The three lowest ¹D° levels of Be²⁺, with the repulsion screened at κ = 0.15

Two electrons move in continuous space around a fixed nucleus of charge 4. In atomic units,
H = p₁²/2 + p₂²/2 − 4/r₁ − 4/r₂ + exp(−0.15r₁₂)/r₁₂.
The ¹D° sector has L = 2, odd parity and symmetry in the positions of 1 and 2. It has no s orbitals, so its continuum starts at E∞ = −2, the 2p energy of Be³⁺. Enclose its lowest levels E₁ ≤ E₂ ≤ E₃, relative to the binding energies Bₖ = E∞ − Eₖ, taking the bound on E₄ from a homotopy.

Bounds and the final ranges are rounded outwards (lower ends down, upper ends up), but Ritz values along the path to the nearest. Gaps, shortfalls and margins come from the printed numbers, unless stated otherwise.

The start. Dropping exp(−0.15r₁₂)/r₁₂ leaves the hydrogenic H(0), whose lowest ¹D° levels are at least −2.8889 (2p3d), −2.5000 (2p4d), −2.3200 (2p5d), −2.2223 (2p6d), −2.1633 (2p7d), −2.1250 (2p8d), −2.0988 (2p9d), −2.0800 (2p10d), −2.0662 (2p11d), −2.0556 (2p12d) and −2.0474 (2p13d).

The homotopy. H(t) = H(0) + t × exp(−0.15r₁₂)/r₁₂ increases with t, so a lower bound on a level holds for all later t. Each step picks a t at which level j is still under the known bound ρ on level j + 1, and bounds level j by Temple's inequality, Eⱼ ≥ ⟨H⟩ − σ²/(ρ − ⟨H⟩), for a function of 179 terms with variance σ². It starts from H(0)'s level 5, and rounds each bound down:
t | known | ⟨H(t)⟩ | σ² | new
1 | E₅ ≥ −2.1633 | −2.19170 | 2.89e-7 | E₄ ≥ −2.1918
So the index falls from 5 to 4, and that level's Ritz value at t = 1 is −2.1917.

The lowest Ritz values along the path, in the homotopy's space of 179 terms:
t | E₁ | E₂ | E₃ | E₄
0 | −2.8889 | −2.5000 | −2.3200 | −2.2222
0.25 | −2.8272 | −2.4709 | −2.3051 | −2.2140
0.5 | −2.7682 | −2.4436 | −2.2912 | −2.2062
0.75 | −2.7119 | −2.4179 | −2.2780 | −2.1988
1 | −2.6586 | −2.3938 | −2.2656 | −2.1917

Temple and Lehmann. Take the bound on E₄ as ρ = −2.1918. No level lies between E₃ and ρ, so (H − E₃)(H + 2.1918) ≥ 0. Any ψ with ⟨H⟩ < −2.1918 and variance σ² then gives E₃ ≥ ⟨H⟩ − σ²/(−2.1918 − ⟨H⟩). Temple's bound uses the third Rayleigh–Ritz function, and Lehmann's the function that maximizes the right-hand side, among
ψ = [Aw₂P(Ω) + Aw₁P(Ω − 2)] exp(−2r₁ − 0.6r₂) + Aw₂P(Ω − 2) exp(−3r₁ − 3r₂) + (1 ↔ 2),
where wⱼ = xⱼ + iyⱼ, A = w₁z₂ − z₁w₂, and each P(n) is any polynomial of degree n in r₁, r₂, r₁₂ (absent for n < 0). The table gives the Ritz upper bound, that function's variance, the two lower bounds, and the gap from Lehmann to Ritz.
Ω | terms | Ritz | σ² | Temple | Lehmann | gap/B₃ | seconds
1 | 4 | −1.13 | 0.593 | – | – | – | 0.07
2 | 12 | −2.258 | 0.00232 | −2.294 | −2.276 | 0.068 | 0.2
3 | 28 | −2.2652 | 9.85e-4 | −2.279 | −2.2706 | 0.020 | 0.4
4 | 55 | −2.26559 | 2.78e-4 | −2.2694 | −2.26594 | 0.0013 | 0.8
5 | 96 | −2.265638 | 5.58e-5 | −2.26640 | −2.26575 | 4.2e-4 | 2
6 | 154 | −2.265645 | 7.87e-6 | −2.26576 | −2.265682 | 1.4e-4 | 4
Up to Ω = 1 the Ritz value exceeds −2.1918, so no lower bound is given. Interval arithmetic certifies −2.265682 ≤ E₃ ≤ −2.265645, and the upper bound gives the scale B₃ ≈ 0.2656.

A certificate of 10 terms:
ψ = (1 − 0.337r₂ + 0.0325r₁₂ − 0.0109r₂r₁₂ + 0.00353r₂³ + 0.000802r₂²r₁₂) Aw₂ exp(−2r₁ − 0.6r₂) + (−0.0483 + 0.00771r₂) Aw₁ exp(−2r₁ − 0.6r₂) + (0.928r₁ + 0.915r₁₂) Aw₂ exp(−3r₁ − 3r₂) + (1 ↔ 2)
has ⟨H⟩ ≈ −2.25060 and σ² ≈ 0.00119. Subtracting 0.00119/0.0588 gives E₃ ≥ −2.2709, which is 0.020 B₃ short of the upper bound. Refitting without each term in turn, with unrounded coefficients, multiplies the shortfall by 7.5, 9.7, 1.1, 1.2, 16, 1.2, 1.1, 1.1, 1.0, 1.1.

What mattered for E₃. With the space at Ω = 5 restricted in one way at a time, the unrounded bounds lie this far from the unrounded Ritz value at Ω = 6, in units of B₃:
restriction | terms | Ritz above | Lehmann below
full space | 96 | 2.4e-5 | 3.6e-4
without exp(−3r₁ − 3r₂) | 76 | 1.3e-4 | 5.2e-4
no r₁₂ in P | 41 | 7.7e-4 | 0.0011
even powers of r₁₂ in P | 60 | 1.8e-4 | 6.8e-4
P linear in r₁₂ | 68 | 3.0e-5 | 4.1e-4
P quadratic in r₁₂ | 84 | 2.5e-5 | 3.6e-4
only the factor Aw₂ | 76 | 5.8e-5 | 4.0e-4

Level 2. The lower bound on E₃, rounded down, now serves as ρ = −2.266, with
ψ = [Aw₂P(Ω) + Aw₁P(Ω − 2)] exp(−2r₁ − 0.98r₂) + Aw₂P(Ω − 2) exp(−3r₁ − 3r₂) + (1 ↔ 2).
Ω | terms | Ritz | σ² | Temple | Lehmann | gap/B₂ | seconds
1 | 4 | −2.374 | 0.0102 | −2.469 | −2.465 | 0.23 | 0.06
2 | 12 | −2.3927 | 0.00164 | −2.406 | −2.3989 | 0.016 | 0.2
3 | 28 | −2.393827 | 6.36e-5 | −2.39433 | −2.39415 | 8.2e-4 | 0.4
4 | 55 | −2.3938405 | 8.12e-6 | −2.393905 | −2.393886 | 1.2e-4 | 0.7
5 | 96 | −2.39384146 | 9.04e-7 | −2.3938486 | −2.3938464 | 1.3e-5 | 2
6 | 154 | −2.393841536 | 8.78e-8 | −2.39384223 | −2.39384200 | 1.2e-6 | 3
So −2.39384200 ≤ E₂ ≤ −2.393841536, and the upper bound gives the scale B₂ ≈ 0.3938.

A certificate of 9 terms:
ψ = (1 − 0.34r₂ + 0.124r₁₂ + 0.0473r₂² − 0.0355r₂r₁₂ + 0.000193r₁r₁₂ − 0.00497r₁₂² − 0.00868r₂³ + 0.00173r₂r₁₂²) Aw₂ exp(−2r₁ − 0.98r₂) + (1 ↔ 2)
has ⟨H⟩ ≈ −2.39368 and σ² ≈ 2.23e-4. Subtracting 2.23e-4/0.12768 gives E₂ ≥ −2.3955, which is 0.0042 B₂ short of the upper bound. Refitted without each term in turn, the shortfall grows by factors of 28, 9.5, 5.9, 2.0, 3.4, 1.0, 1.2, 3.7, 1.9.

Uncertified moments of three trial functions for E₂, where a cusp is the mean logarithmic slope of ψ/A at contact:
function | Ritz, Ω = 2 | Lehmann, Ω = 2 | Ritz, Ω = 6
⟨r₁⟩ = ⟨r₂⟩ | 3.649 | 3.548 | 3.757
⟨r₁₂⟩ | 6.238 | 6.047 | 6.446
⟨1/r₁₂⟩ | 0.1959 | 0.2042 | 0.1908
cusp in r₁ (Kato's value: −2) | −2.008 | −2.000 | −2.000

Level 1. The lower bound on E₂, rounded down, now serves as ρ = −2.394, with
ψ = [Aw₂P(Ω) + Aw₁P(Ω − 2)] exp(−2r₁ − 1.3r₂) + Aw₂P(Ω − 2) exp(−3r₁ − 3r₂) + (1 ↔ 2).
Ω | terms | Ritz | σ² | Temple | Lehmann | gap/B₁ | seconds
0 | 1 | −2.642 | 0.0159 | −2.707 | −2.707 | 0.099 | 0.03
1 | 4 | −2.6573 | 0.002081 | −2.6653 | −2.6630 | 0.0087 | 0.04
2 | 12 | −2.658569 | 9.04e-5 | −2.65892 | −2.65882 | 3.8e-4 | 0.2
3 | 28 | −2.658585 | 1.34e-5 | −2.658636 | −2.658624 | 5.9e-5 | 0.3
4 | 55 | −2.65858635 | 2.35e-6 | −2.6585953 | −2.6585932 | 1.0e-5 | 0.6
5 | 96 | −2.65858652 | 3.26e-7 | −2.6585878 | −2.65858747 | 1.4e-6 | 2
So −2.65858747 ≤ E₁ ≤ −2.65858652, and the upper bound gives the scale B₁ ≈ 0.6586.

A certificate of 8 terms:
ψ = (1 + 0.11r₁₂ + 0.041r₂² − 0.036r₁r₂ + 0.017r₁² + 0.035r₁r₁₂ − 0.0099r₁₂² − 0.0033r₁²r₁₂) Aw₂ exp(−2r₁ − 1.3r₂) + (1 ↔ 2)
has ⟨H⟩ ≈ −2.658522 and σ² ≈ 7.74e-5. Subtracting 7.74e-5/0.264522 gives E₁ ≥ −2.65882, which is 3.5e-4 B₁ short of the upper bound. Refitted without each term in turn, the shortfall grows by factors of 250, 14, 21, 6.9, 2.3, 5.4, 5.0, 1.6.

Where the slack in E₁ is. By quadrature, each range of the larger distance holds these shares of the Ritz function's probability and variance:
max(r₁, r₂) | probability at Ω = 4 | σ² at Ω = 2 | σ² at Ω = 4
below 0.5 | < 0.1% | 2.1% | 0.3%
0.5 to 1 | 0.3% | 13.0% | 6.6%
1 to 4 | 78.8% | 69.5% | 83.2%
4 to 9 | 20.9% | 15.2% | 9.7%
above 9 | < 0.1% | 0.2% | 0.2%

What the starting level buys:
start at t = 0 | steps in t | E₄ ≥ | margin over E₃'s upper bound, in B₃
E₄ ≥ −2.2223 | none | −2.2223 | 0.16
E₅ ≥ −2.1633 | 1 | −2.1918 | 0.28
E₆ ≥ −2.125 | 1, 1 | −2.1918 | 0.28
E₇ ≥ −2.0988 | 1, 1, 1 | −2.1918 | 0.28
E₈ ≥ −2.08 | 1, 1, 1, 1 | −2.1918 | 0.28
E₉ ≥ −2.0662 | 1, 1, 1, 1, 1 | −2.1918 | 0.28
E₁₀ ≥ −2.0556 | 1, 1, 1, 1, 1, 1 | −2.1918 | 0.28
E₁₁ ≥ −2.0474 | 1, 1, 1, 1, 1, 1, 1 | −2.1918 | 0.28

What follows. One unit of energy is about 27.211 eV, and the approximate values come from the lower ends. The last 2 columns show how far each lower bound falls short of the best upper one, divided by that level's scale.
k | Bₖ | ≈ Bₖ in eV | H(0) | Lehmann
1 | 0.65858652 to 0.65858747 | 17.9 | 0.35 | 1.4e-6
2 | 0.393841536 to 0.393842000 | 10.7 | 0.27 | 1.2e-6
3 | 0.265645 to 0.265682 | 7.23 | 0.20 | 1.4e-4
The fourth ¹D° level is bound by at most 0.20.